Ising model on the breathing pyrochlore lattice: how to share the energy among clusters

The infinite breathing pyrochlore lattice has sites (0,0,0), (2,2,0), (2,0,2), (0,2,2), repeated with periods (5,5,0), (5,0,5) and (0,5,5), with metric R² = x² + y² + z². Each site has a spin σ = ±1, and H = Σ J σᵢσⱼ, counting each pair once, with couplings labelled by symmetry class.

class | R² | example | pairs per site
1 | 8 | (0,0,0) to (2,2,0) | 3/2
2 | 18 | (−3,−3,0) to (0,0,0) | 3/2
3 | 38 | (0,0,0) to (5,−3,2) | 6
4′ | 50 | (0,0,0) to (5,5,0) | 3

Bound the ground-state energy per site, E₀, for (J₁, J₂, J₃, J₄′) = (20, 1, −4, −2), (10, −1, −1, −1) and (−6, 4, 5, 5).

With spatial averages C = ⟨σᵢσⱼ⟩, the energy per site is E = (3/2)J₁C₁ + (3/2)J₂C₂ + 6J₃C₃ + 3J₄′C₄′. If a cluster's energy ε averages to E over its symmetry images, then E₀ ≥ min ε. Equal shares divide each coefficient by the number of such terms in the cluster. Optimized shares, from a linear program, move weight between terms that are congruent under the lattice's symmetries. Consistent marginals also allow differences of congruent products that are not in H, which average to zero too. Every bound is checked exactly on all states. The clusters need not be nested, and a site's letter also stands for its value.

sites | cluster | terms in C₁, C₂, C₃, C₄′ | states up to symmetry
6 | a (0,−3,−3), b (−3,0,−3), c (−3,−3,0), d (2,2,0), e (2,0,2), f (0,2,2) | 3, 3, 6, 3 | 20
7 | a (0,−3,−3), b (−3,0,−3), c (−3,−3,0), d (0,0,0), e (2,2,0), f (2,0,2), g (0,2,2) | 6, 6, 6, 3 | 40
8 | a (−5,−5,0), b (−3,−3,0), c (0,0,0), d (2,2,0), e (−3,−5,2), f (−5,−3,2), g (2,0,2), k (0,2,2) | 12, 1, 4, 2 | 88
10 | a (0,−3,−3), b (−3,0,−3), c (5,2,−3), d (2,5,−3), e (−3,−3,0), f (0,0,0), g (2,2,0), k (5,5,0), l (2,0,2), m (0,2,2) | 6, 12, 12, 6 | 312
12 | a (5,0,−5), b (7,0,−3), c (5,2,−3), d (5,−5,0), e (7,−3,0), f (0,0,0), g (10,0,0), k (2,2,0), l (5,5,0), m (5,−3,2), o (2,0,2), p (5,0,5) | 9, 9, 18, 6 | 752

The 7-site cluster can be checked by hand. The table below lists its states up to symmetry and a flip of all spins, with their sums of the terms in C₁, C₂, C₃, C₄′, and their energies.
For (20, 1, −4, −2), equal shares for (C₁, C₂, C₃, C₄′) are (5, 1/4, −4, −2), which gives ε₁ ≥ −30. Adding (5/3)(ef + eg + fg) − (5/3)(de + df + dg) − (7/12)(ad + bd + cd) + (7/12)(ab + ac + bc), which averages to 0, gives ε₁′ ≥ −33/2.
For (10, −1, −1, −1), equal shares are (5/2, −1/4, −1, −1), which gives ε₂ ≥ −9. Adding (1/6)(ef + eg + fg) − (1/6)(de + df + dg) − (5/12)(ad + bd + cd) + (5/12)(ab + ac + bc), which averages to 0, gives ε₂′ ≥ −11/2.
For (−6, 4, 5, 5), equal shares are (−3/2, 1, 5, 5), which gives ε₃ ≥ −54. Adding (13/6)(ef + eg + fg) − (13/6)(de + df + dg) − (14/3)(ad + bd + cd) + (14/3)(ab + ac + bc), which averages to 0, gives ε₃′ ≥ −26.

abcdefg | sums of its terms | 4ε₁ | 6ε₁′ | 4ε₂ | 6ε₂′ | 2ε₃ | 3ε₃′
+++++++ | 6, 6, 6, 3 | 6 | 9 | 18 | 27 | 84 | 126
++++++− | 0, 6, 2, 1 | −34 | −71 | −18 | −29 | 42 | 50
+++++−− | −2, 6, −2, −1 | 6 | 9 | −14 | −21 | −12 | −18
++++−−− | 0, 6, −6, −3 | 126 | 249 | 30 | 51 | −78 | −78
+++−+++ | 0, 0, 6, 3 | −120 | −99 | −36 | −33 | 90 | 258
+++−++− | −2, 0, 2, 1 | −80 | −99 | −32 | −33 | 36 | 138
+++−+−− | 0, 0, −2, −1 | 40 | 61 | 12 | 31 | −30 | 26
+++−−−− | 6, 0, −6, −3 | 240 | 381 | 96 | 159 | −108 | −78
++−++++ | 6, 0, 2, 1 | 80 | 113 | 48 | 67 | 12 | −10
++−+++− | 0, 0, 2, −1 | −24 | −63 | −4 | −13 | 10 | −26
++−++−− | −2, 0, 2, −3 | −48 | −79 | −16 | −29 | −4 | −34
++−+−++ | 0, 0, −2, 3 | 8 | −15 | −4 | −13 | 10 | −26
++−+−+− | −2, 0, −2, 1 | −16 | −31 | −16 | −29 | −4 | −34
++−+−−− | 0, 0, −2, −1 | 40 | 113 | 12 | 19 | −30 | −34
++−−+++ | 0, −2, 2, 1 | −42 | −3 | −10 | −9 | 26 | 78
++−−++− | −2, −2, 2, −1 | −66 | −99 | −22 | −33 | 12 | 18
++−−+−− | 0, −2, 2, −3 | −10 | −35 | 6 | 7 | −14 | −34
++−−−++ | −2, −2, −2, 3 | −34 | −51 | −22 | −33 | 12 | 18
++−−−+− | 0, −2, −2, 1 | 22 | 13 | 6 | 7 | −14 | −34
++−−−−− | 6, −2, −2, −1 | 158 | 237 | 74 | 111 | −52 | −78

For (20, 1, −4, −2), take σ = −1 only where 2x + y ≡ 0, 1, 2, 9 mod 10 (8-site cell). Its moments (C₁, C₂, C₃, C₄′) are (−1/3, −1/3, 1/3, −1/3), so E₀ ≤ −33/2. The table gives a lowest state of each cluster under equal shares, and its lower bounds. Gaps, in brackets, are relative to the ordering energy (a uniformly random configuration’s energy minus this one’s), 33/2. Consistent marginals gain nothing over optimized shares on these clusters. An entry “same” repeats the bound to its left.

sites | lowest state | equal | optimized
6 | +++++− | −37/2 (12%) | same
7 | +++−+++ | −30 (82%) | −33/2
8 | +−+−++−− | −63/2 (91%) | −43/2 (30%)
10 | +++++−−+++ | −20 (21%) | −33/2
12 | ++−+−+++++−+ | −49/2 (48%) | −41/2 (24%)

So E₀ = −33/2. On 7 sites equal shares pick +++−+++, which, averaged over the cluster's symmetries, gives ⟨de⟩ = −1 but ⟨ef⟩ = 1, although these are congruent.

For (10, −1, −1, −1), take σ = −1 only where z ≡ 0 mod 5 (4-site cell). Its moments are (−1/3, −1/3, −1/3, 1), so E₀ ≤ −11/2. Gaps, in brackets, are relative to the ordering energy, 11/2. Consistent marginals gain nothing over optimized shares on these clusters.

sites | lowest state | equal | optimized
6 | +++++− | −19/2 (73%) | same
7 | +++−+++ | −9 (64%) | −11/2
8 | +−+−++−− | −15/2 (36%) | −13/2 (18%)
10 | +++++−−+++ | −8 (45%) | −11/2
12 | ++−+−+++++−+ | −19/2 (73%) | −15/2 (36%)

So E₀ = −11/2. On 7 sites equal shares pick +++−+++, which gives ⟨ab⟩ = 1 but ⟨ad⟩ = −1.

For (−6, 4, 5, 5), take σ = −1 only where y ≡ 0 mod 2 (8-site cell). Its moments are (1, −1/3, −1/3, −1/3), so E₀ ≤ −26. Gaps, in brackets, are relative to the ordering energy, 26. Consistent marginals gain nothing over optimized shares on these clusters.

sites | lowest state | equal | optimized
6 | +++−−− | −48 (85%) | same
7 | +++−−−− | −54 (108%) | −26
8 | ++−−++−− | −60 (131%) | same
10 | +++++−−+−− | −54 (108%) | −26
12 | ++++−−−−++−+ | −86/3 (10%) | −26

So E₀ = −26.

The linear programs for the two largest clusters took 0.1 s on 10 sites and 0.3 s on 12 sites.